Free energy of the spin-1 Ising antiferromagnet in a field on the dual martini lattice

The infinite dual martini lattice has sites A and B in each cell (x,y). The bonds are A–A(1,0), A–A(0,1), A–A(1,−1), A–B, A–B(−1,0), A–B(0,−1) and their translates, where a bare letter means cell 0. Each site has a spin σ = +1, 0 or −1. The Boltzmann weight has a factor (2/3)^(σᵢσⱼ) for each bond and 3^σᵢ for each site. Z sums these weights on a box of N sites with free boundaries. Bound p = lim (ln Z)/N, which is −βf per site.

Bounds are rounded outwards (lower ones down, upper ones up). Gaps and percentages come from the printed numbers.

Give the states +, 0, − independent probabilities (7/18, 1/3, 5/18) on A; (13/20, 1/4, 1/10) on B. By Gibbs–Bogoliubov, p is at least any state's entropy plus its mean log weight, here 0.97308 + 0.11019 ln(2/3) + 0.33056 ln 3, so p ≥ 1.2915.

Order the sites by y, then x, then letter, and write the weight as a product of one factor W per site, which depends on that site and on a few earlier ones, its shield. Summing over the last site turns its W into a number R(shield), and so on backwards, so each site multiplies Z by between min R and max R. Moving a positive factor from some sites in one W to their translates in another leaves p unchanged, and can make R more even. Each site is numbered 0, and its shield 1, 2, … is the first k of its list, but always includes those before the semicolon, with which it interacts.
A: B(−1,0), A(−1,0), A(1,−1), B(0,−1), A(0,−1); A(2,−1), B(1,−1)
B: A; A(2,−1), A(1,−1), B(1,−1), A(3,−1), A(−1,0), B(2,−1)

With nothing moved, only the sites that interact with site 0 matter.
A: W = (2/3)^(σ₀σ₁ + σ₀σ₂ + σ₀σ₃ + σ₀σ₄ + σ₀σ₅) · 3^σ₀. The 243 sums run from R(++++−) = 0.889 + 1 + 1.125 = 3.014 to R(−−−−−) = 22.781 + 1 + 0.044 ≈ 23.83.
B: W = (2/3)^(σ₀σ₁) · 3^σ₀, so R(+) = 2 + 1 + 1/2 = 7/2, R(0) = 3 + 1 + 1/3 = 13/3, R(−) = 9/2 + 1 + 2/9 = 103/18.
Hence, rounding outwards, 3.013 × 7/2 ≤ e^(2p) ≤ 23.83 × 103/18, and 1.177 ≤ p ≤ 2.458.

At k = 1, move factors from 3,4 of A to 0,1 of A; 3,5 of A to 0,2 of A; 2 of A to 0 of A; 5 of A to 0 of A; 4 of A to 0 of B and 1 of B to 0 of A.
A: W = (2/3)^(σ₀σ₁ + σ₀σ₂ + σ₀σ₃ + σ₀σ₄ + σ₀σ₅) · 3^σ₀ · (8/7)^(σ₀σ₁ − σ₃σ₄ + σ₄) · (6/5)^(−σ₀ + σ₀σ₂ − σ₃σ₅ + σ₅) · (12/13)^(σ₀ − σ₂) · (4/5)^σ₀. The 243 sums run from R(0−++0) = 0.947 + 0.923 + 0.900 = 2.770 to R(++−++) = 1.5285 + 2.0376 + 2.7161 ≈ 6.282.
B: W = (2/3)^(σ₀σ₁) · 3^σ₀ · (7/8)^σ₀ · (5/4)^σ₁, so R(+) = 2.188 + 1.250 + 0.714 = 4.152, R(0) = 2.625 + 1 + 0.381 = 4.006, R(−) = 3.150 + 0.800 + 0.203 = 4.153.
Hence, rounding outwards, 2.769 × 4.005 ≤ e^(2p) ≤ 6.283 × 4.154, and 1.203 ≤ p ≤ 1.631.

Next, arbitrary moved factors are optimized for each side separately, the lower one by a local search. The upper bound is then the Markov entropy decomposition, which replaces the entropy per site by that of a site given its shield. Gaps are relative to Δ = p − 1.0986, the gain over uniformly random states, which is 0.258 at the midpoint of the best bounds.
k | shield states | p ≥ | p ≤ | gap/Δ | time
1 | 246 | 1.312 | 1.395 | 32% | 0.5 s
2 | 252 | 1.313 | 1.395 | 32% | 0.4 s
3 | 270 | 1.327 | 1.388 | 24% | 0.5 s
4 | 324 | 1.334 | 1.382 | 19% | 1 s
5 | 486 | 1.334 | 1.382 | 19% | 0.5 s
6 | 1,458 | 1.340 | 1.379 | 15% | 4 s
7 | 4,374 | 1.346 | 1.368 | 8.5% | 56 s

Adding B(1,−1) for A and B(2,−1) for B at k = 7 divides the gap by 1.8, while adding A(3,−1) for B at k = 5 doesn't change it to the digits shown. The Bethe approximation, 1.3907, lies 8.8% of Δ above the best upper bound. At k = 5, the upper bound is 2.458 with nothing moved, 1.665 with one-site factors, 1.384 with pairs and 1.382 with triples, as with all factors.

The local distribution that attains the k = 7 upper bound has, uncertified, ⟨σᵢσⱼ⟩ = −0.084 and ⟨σᵢ⟩ = 0.313, against 0.037 and 0.331 in the product state. With the weight 3^(σᵢ) changed to w^(σᵢ), w = 12/5 gives p ≤ 1.304 and w = 15/4 gives p ≤ 1.443. As p is convex in ln w, with slope ⟨σᵢ⟩, chords to p ≥ 1.346 prove 0.18 ≤ ⟨σᵢ⟩ ≤ 0.44, averaged over sites.